Temple's bound or Lehmann's? 6 electrons in 5 orbitals of the molecule C=CNCF with its C1–C2 bond stretched to 2.75 Å

The molecule C₃H₆FN (SMILES C=CNCF, with its heavy atoms numbered from the left), with its C1–C2 bond stretched from 1.32 to 2.75 Å. Bond lengths in Å: C2–N 1.39. We keep 6 electrons in 5 atom-centred combinations of RHF/6-31G orbitals, and freeze the other 34. They are 1 = sp(C2), 2 = p(C2), 3 = p(N), 4 = p(C1), 5 = p′(C1).
H = Σ h_pq E_pq + ½ Σ (pq|rs) (E_pq E_rs − δ_qr E_ps), where E_pq = a†_p↑ a_q↑ + a†_p↓ a_q↓. It is defined by these rounded integrals, in millihartree, with h_pq = h_qp and (pq|rs) = (qp|rs) = (rs|pq). Any others are small, and are set to zero.
h11 = −2141, h22 = −1934, h33 = −1938, h44 = −1549, h55 = −1702, h12 = 14, h13 = 28, h14 = −5, h15 = 68, h23 = −102, h24 = −3, h25 = 1, h34 = 1, h45 = 13
(11|11) = 667, (11|22) = 547, (11|33) = 284, (11|44) = 223, (11|55) = 268, (22|22) = 616, (22|33) = 323, (22|44) = 184, (22|55) = 212, (33|33) = 691, (33|44) = 137, (33|55) = 151, (44|44) = 541, (44|55) = 519, (55|55) = 643
(12|12) = 70, (15|15) = 4, (23|23) = 5, (45|45) = 34
(11|13) = −5, (11|23) = −12, (11|24) = −4, (11|45) = −3, (22|12) = −10, (22|13) = −3, (22|15) = 6, (22|23) = −9, (22|24) = −7, (33|23) = −11, (33|24) = −3, (44|15) = 13, (55|15) = 14
(12|13) = −5, (12|23) = −3, (12|45) = −4

The aim is a narrow proved window on the lowest singlet level. The exact low levels and their states were computed first, by diagonalization. No proof relies on them, but they were used to pose the problem, and help to choose where to start, which bounds to try or keep and when to stop. A ket such as |uu2dd⟩ is the normalized, spin-adapted configuration with those occupations n1, n2, …, where u and d are single electrons that raise and lower the running spin by ½ (Condon–Shortley phases, creators in orbital order). Numbers are shown rounded, so 0.00 need not be exactly zero, and bounds are rounded outwards. Any number whose inputs aren't all shown comes from unrounded values, and a list of the lowest or largest may stop within a tie.

Setting up
E₁ ≤ E₂ ≤ … are the levels of H on the 50 singlet configurations of 6 electrons.
Measure energies from ⟨uu2dd|H|uu2dd⟩ = −6875. The mean field of |uu2dd⟩, F_pq = h_pq + Σ_r n_r [(pq|rr) − ½(pr|rq)], has F11 = −238.5, F22 = −77, F33 = −354.5, F44 = −95.5, F55 = −98.5, F12 = 9, F13 = 24, F15 = 94, F23 = −127, F24 = −16.5 and F45 = 10, with the rest at most 5 in size.
The lowest diagonal energies:
  |uu2dd⟩ at 0
  ⟨202ud|H|202ud⟩ = F11 − F22 + ½(11|11) + ½(22|22) − (11|22) + (12|12) − (15|15) + 2(45|45) = −238.5 + 77 + ½·667 + ½·616 − 547 + 70 − 4 + 2·34 = 67 (p(C2) → sp(C2))
  |20220⟩ at 94, |20202⟩ at 118

A trial state for E₁
Let ψ be the normalized lowest state in a trial space of selected configurations, with the mean μ (an upper bound), the residual r = (H − μ)ψ and the variance σ² = |r|². Select |uu2dd⟩. Then μ = 0.0 and σ² = 46000. Adding a configuration f, with residual r and Δ = H_ff − μ, should lower μ by the second-order gain √(Δ²/4 + r²) − Δ/2 ≈ r²/Δ. Each addition cancels its share of σ², but brings new residuals.
Candidates to add:
  |2u2d0⟩ (p′(C1) → sp(C2)): r = 106.6, Δ = 297, gain 34, share 25%
  |u2udd⟩ (p(N) → p(C2)): r = 134, Δ = 300, gain 51, share 39%
  |0u2d2⟩ (sp(C2) → p′(C1)): r = 123.7, Δ = 577, gain 25, share 33%
Add them all. Then μ = −96.47 and σ² = 10400. If the first level is E and the second is at least β > μ, then ⟨(H − E)(H − β)⟩ ≥ 0 gives Temple's bound E ≥ μ − σ²/(β − μ), whose last term is the loss.

How many states to follow
The eigenvalues θ₁ ≤ θ₂ ≤ … of H in a trial space of selected configurations (Ritz values) bound the levels from above. Their unit vectors φ_k, with the largest coefficient positive, have residuals r_k = (H − θ_k)φ_k outside that space. Select |uu2dd⟩, |202ud⟩, |20220⟩, |20202⟩, |2u2d0⟩, |u2udd⟩, |0u2d2⟩ and |2udud⟩. Their matrix's lower triangle:
  |uu2dd⟩: 0
  |202ud⟩: 0, 67
  |20220⟩: 0, 9.9, 94
  |20202⟩: 0, 9.9, 34, 118
  |2u2d0⟩: 106.6, 1, −24, 0, 297
  |u2udd⟩: 134, 0, 0, 0, 0, 300
  |0u2d2⟩: 123.7, 0, 0, 0, 4, 0, 577
  |2udud⟩: 0, −186.7, 0, 0, 0, 0, 0, 272
The lowest Ritz values are −96.7, −44.3, 68.65, 141.6 and 299.9, and |r₁|² = 10600. As no β can pass θ₂, Temple's bound for φ₁ must lose at least 10600/52 = 200. Lehmann's bound is Temple's for m states at once. If level m + 1 is at least β > θ_m, then levels 1 to m are at least the eigenvalues, in order, of the matrix L_kl = θ_k δ_kl − r_k·r_l/√((β − θ_k)(β − θ_l)).
Up to E₅, the exact levels have gaps of over 25 above E₁, E₃ and E₄. A proof was sought for each. To show Lehmann's bound, the gap above E₃ was picked, by comparing the results for two or more states. So follow three states.

A lower bound on E₄
A short sum of squares and the bootstrap with a penalty were tried first, without success. Gershgorin's theorem, with positive weights w, comes from a square (w_g c_f ± w_f c_g)² in the amplitudes of each two coupled configurations. Outside a chosen model space, it puts H above the diagonal matrix G_f = H_ff − R_f/w_f, with R_f = Σ |H_fg| w_g over the others outside. If the model space has m configurations, then by min-max level m + 1 is at least the lowest row G_f.
Take |uu2dd⟩, |20220⟩ and |202ud⟩ as the model space. Equal weights give:
  |20202⟩: 118 − (187 to |2ud02⟩ + 70 to |02202⟩ + 20 to |ud202⟩ + 27 to 6 others) = −186
  |2uudd⟩: 194 − (87.5 to |udud2⟩ + 50.5 to |uudd2⟩ + 26 to |22u0d⟩ + 33 to 8 others) = −3
  |2ud20⟩: 285 − (184 to |22020⟩ + 122 to |uud2d⟩ + 71 to |udu2d⟩ + 114 to 10 others) = −206
  |uud2d⟩: 414.5 − (150.6 to |u202d⟩ + 147 to |u022d⟩ + 139.6 to |0ud22⟩ + 231.6 to 11 others) = −254.3
The other 43 rows are at least −170. So E₄ ≥ −255. No weights can lift every row above a configuration's second-order energy, the lowest root of t = H_ff − Σ H_fg²/(H_gg − t), since each neighbour g needs w_g ≥ |H_fg| w_f/(H_gg − t). The lowest root, for |20202⟩, is t = 118 − 187²/(337 − t) − 70²/(411 − t) − 20²/(240 − t) − … = 0.4. The true limit for weights is −21 (computed), the lowest level outside the model space if every coupling is made negative. To reach a target t, start at w = 1 and keep raising each weight to the first whole number above R_f/(H_ff − t).
Take the target t = −30, which bisection finds to be the highest multiple of 10 that weights of up to 40 reach. 11 rows fall short, the worst needing 304/148 = 2.1 for |20202⟩, 374/234 = 1.6 for |ud2ud⟩ and 491/315 = 1.6 for |2ud20⟩. The weights settle at 38 for |20202⟩; 24 for |2ud02⟩; 13 for |ud202⟩; 10 for |ud2ud⟩; 9 for |02202⟩; 8 for |2ud20⟩; 2 to 7 for 32 more; 1 elsewhere. For example:
  |20202⟩: 118 − (187·24 to |2ud02⟩ + 70·9 to |02202⟩ + 427 to 7 others)/38 = −28
  |2ud02⟩: 337 − (186.7·38 to |20202⟩ + 184·4 to |22002⟩ + 868 to 11 others)/24 = −25
So E₄ ≥ −30.

Trial states for E₁
Select |uu2dd⟩, |202ud⟩, |20220⟩, |20202⟩, |2u2d0⟩, |u2udd⟩, |0u2d2⟩ and |2udud⟩, and follow three states. Then θ = (−96.66, −44.3, 68.6) and |r|² = (10600, 22100, 51700). Here φ₁ = 0.90|uu2dd⟩ − 0.31|u2udd⟩ − 0.25|2u2d0⟩ − 0.16|0u2d2⟩ + …; φ₂ = 0.86|202ud⟩ + 0.51|2udud⟩ − 0.05|20220⟩ − 0.04|20202⟩ + …; φ₃ = 0.82|20220⟩ − 0.57|20202⟩ + 0.07|2u2d0⟩ + 0.04|uu2dd⟩ + …. With β = −30, which isn't above θ₃, there's no bound yet.
Large residuals:
  |22ud0⟩: H_ff = 729, r₁ = −0.306·114 − 0.245·141 − 0.0038·0.71 = −69, r₂ = −0.35, r₃ = 6.8
  |220ud⟩: H_ff = 1128, r₁ = −0.66, r₂ = −0.507·184 + 0.86·5 = −89, r₃ = −2.4
  |2ud20⟩: H_ff = 285, r₁ = 6.3, r₂ = 15, r₃ = −0.82·187 + 0.014·9.9 − 0.067 = −153
  |2ud02⟩: H_ff = 337, r₁ = −0.85, r₂ = 13, r₃ = 0.567·187 + 0.014·9.9 = 106
  |u022d⟩: H_ff = 430, r₁ = −19, r₂ = −2.4, r₃ = 0.82·133 − 0.040·16 + 0.015·5 − 0.010·4 = 108
  |u02d2⟩: H_ff = 444, r₁ = −4.2, r₂ = −0.86·95 + 0.042·7.1 + 0.0020·14 + 0.010·1.2 = −81, r₃ = 2.4
  |02220⟩: H_ff = 447, r₁ = −2.3, r₂ = −3.6, r₃ = 0.82·70 = 57
  |02ud2⟩: H_ff = 675, r₁ = −0.31·131 − 0.16·122 = −60, r₂ = 0.75, r₃ = −4.3
Add all but |22ud0⟩ and |02ud2⟩, the best six of these for the window on E₁. Then θ = (−99.2, −70.9, −61.6) and |r|² = (11900, 14500, 12500). With β = −30, L11 = −99.2 − 11850/69.2 = −270.4, L22 = −70.9 − 14540/40.9 = −426, L33 = −61.6 − 12500/31.6 = −457, L12 = 3080/√(69.2·40.9) = 58, L13 = 2280/√(69.2·31.6) = 49 and L23 = −2730/√(40.9·31.6) = −76. Its eigenvalues give E₁ ≥ −540, E₂ ≥ −366 and E₃ ≥ −249. From here, aim for a window of at most 10 on E₁.
Large residuals:
  |22ud0⟩: H_ff = 729, r₁ = −70, r₂ = −5.9, r₃ = 0.07
  |22020⟩: H_ff = 1127, r₁ = 19, r₂ = −62, r₃ = −39
  |22002⟩: H_ff = 1207, r₁ = −6.0, r₂ = 20, r₃ = 28
  |uud2d⟩: H_ff = 414.5, r₁ = −29, r₂ = 63, r₃ = 46
  |udu2d⟩: H_ff = 545.5, r₁ = 20, r₂ = −37, r₃ = −27
  |uudd2⟩: H_ff = 444.5, r₁ = −0.23, r₂ = 42, r₃ = −52
  |udud2⟩: H_ff = 579.5, r₁ = 6.0, r₂ = −23, r₃ = 32
  |022ud⟩: H_ff = 390, r₁ = 4.6, r₂ = −38, r₃ = 49
  |02202⟩: H_ff = 411, r₁ = 9.2, r₂ = −17, r₃ = −22
This step's goal is to bring the window on E₁ below 9.2. Steps of up to six configurations were tried, but the best of each size falls short of that. Add all but |22002⟩, |udud2⟩ and |02202⟩, the best six of these for the window on E₁. Then θ = (−111.6, −90.8, −79.5) and |r|² = (6090, 4590, 3920). With β = −30, L11 = −111.56 − 6090/81.6 = −186, L22 = −90.8 − 4590/60.8 = −166, L33 = −79.5 − 3920/49.5 = −159, L12 = −129/√(81.6·60.8) = −1.8, L13 = 688/√(81.6·49.5) = 11 and L23 = −843/√(60.8·49.5) = −15.4. Its eigenvalues give E₁ ≥ −191, E₂ ≥ −177 and E₃ ≥ −145. Choosing by |r₂| gives θ = (−107.0, −89.8, −81.4), |r|² = (9140, 5430, 3340), E₁ ≥ −252. Choosing by |r₃| gives θ = (−104.5, −88.9, −80.6), |r|² = (10300, 4870, 3760), E₁ ≥ −256.
The largest |r| are 48 on |02ud2⟩, 37 on |udud2⟩ and 29 on |u202d⟩. Totals above each cut:
  above 30: two configurations, gain 3.0, 2.2, 2.2, share 39%, 36%, 37%
  above 20: seven configurations, gain 6.4, 3.8, 3.2, share 82%, 77%, 71%
  above 10: 13 configurations, gain 8.1, 5.6, 4.7, share 97%, 97%, 94%
  above 5: 19 configurations, gain 8.4, 5.8, 5.0, share 99.7%, 99.3%, 98%
Here the gains are second-order estimates, and the shares are parts of |r|², for each state in turn. This step's goal is to bring the window on E₁ below 9.2. Of the cuts on |r| that were tried (30, 20 and 10), take the highest that meets the goal. Add all above 10, and then any whose new residuals are above it, which takes the trial space from 20 to 38 configurations. Then θ = (−122.36, −96.61, −85.45) and |r|² = (128, 161, 94.5). With β = −30, L11 = −122.356 − 127.53/92.36 = −123.737, L22 = −96.61 − 160.7/66.6 = −99.02, L33 = −85.455 − 94.5/55.5 = −87.16, L12 = 21.7/√(92.36·66.6) = 0.28, L13 = 59.1/√(92.36·55.5) = 0.83 and L23 = −35.3/√(66.6·55.5) = −0.58. Its eigenvalues give E₁ ≥ −123.76, E₂ ≥ −99.05 and E₃ ≥ −87.12.

Result
Here φ₁ = 0.71|uu2dd⟩ − 0.39|20220⟩ − 0.28|u2udd⟩ − 0.26|2ud20⟩ + …; φ₂ = 0.55|20220⟩ + 0.46|uu2dd⟩ + 0.37|2ud20⟩ − 0.34|202ud⟩ + …; φ₃ = 0.72|202ud⟩ + 0.45|2udud⟩ + 0.27|20220⟩ − 0.20|20202⟩ + ….
So E₁ lies in [−123.76, −122.35], a window of 1.41. Also E₂ lies in [−99.05, −96.61] and E₃ lies in [−87.12, −85.45]. Diagonalization gives E₁ = −122.58, E₂ = −96.82, E₃ = −85.64 and E₄ = 3 (computed). Even with the exact E₂ as β, Temple's bound for φ₁ would lose 128/25.5 = 5.0.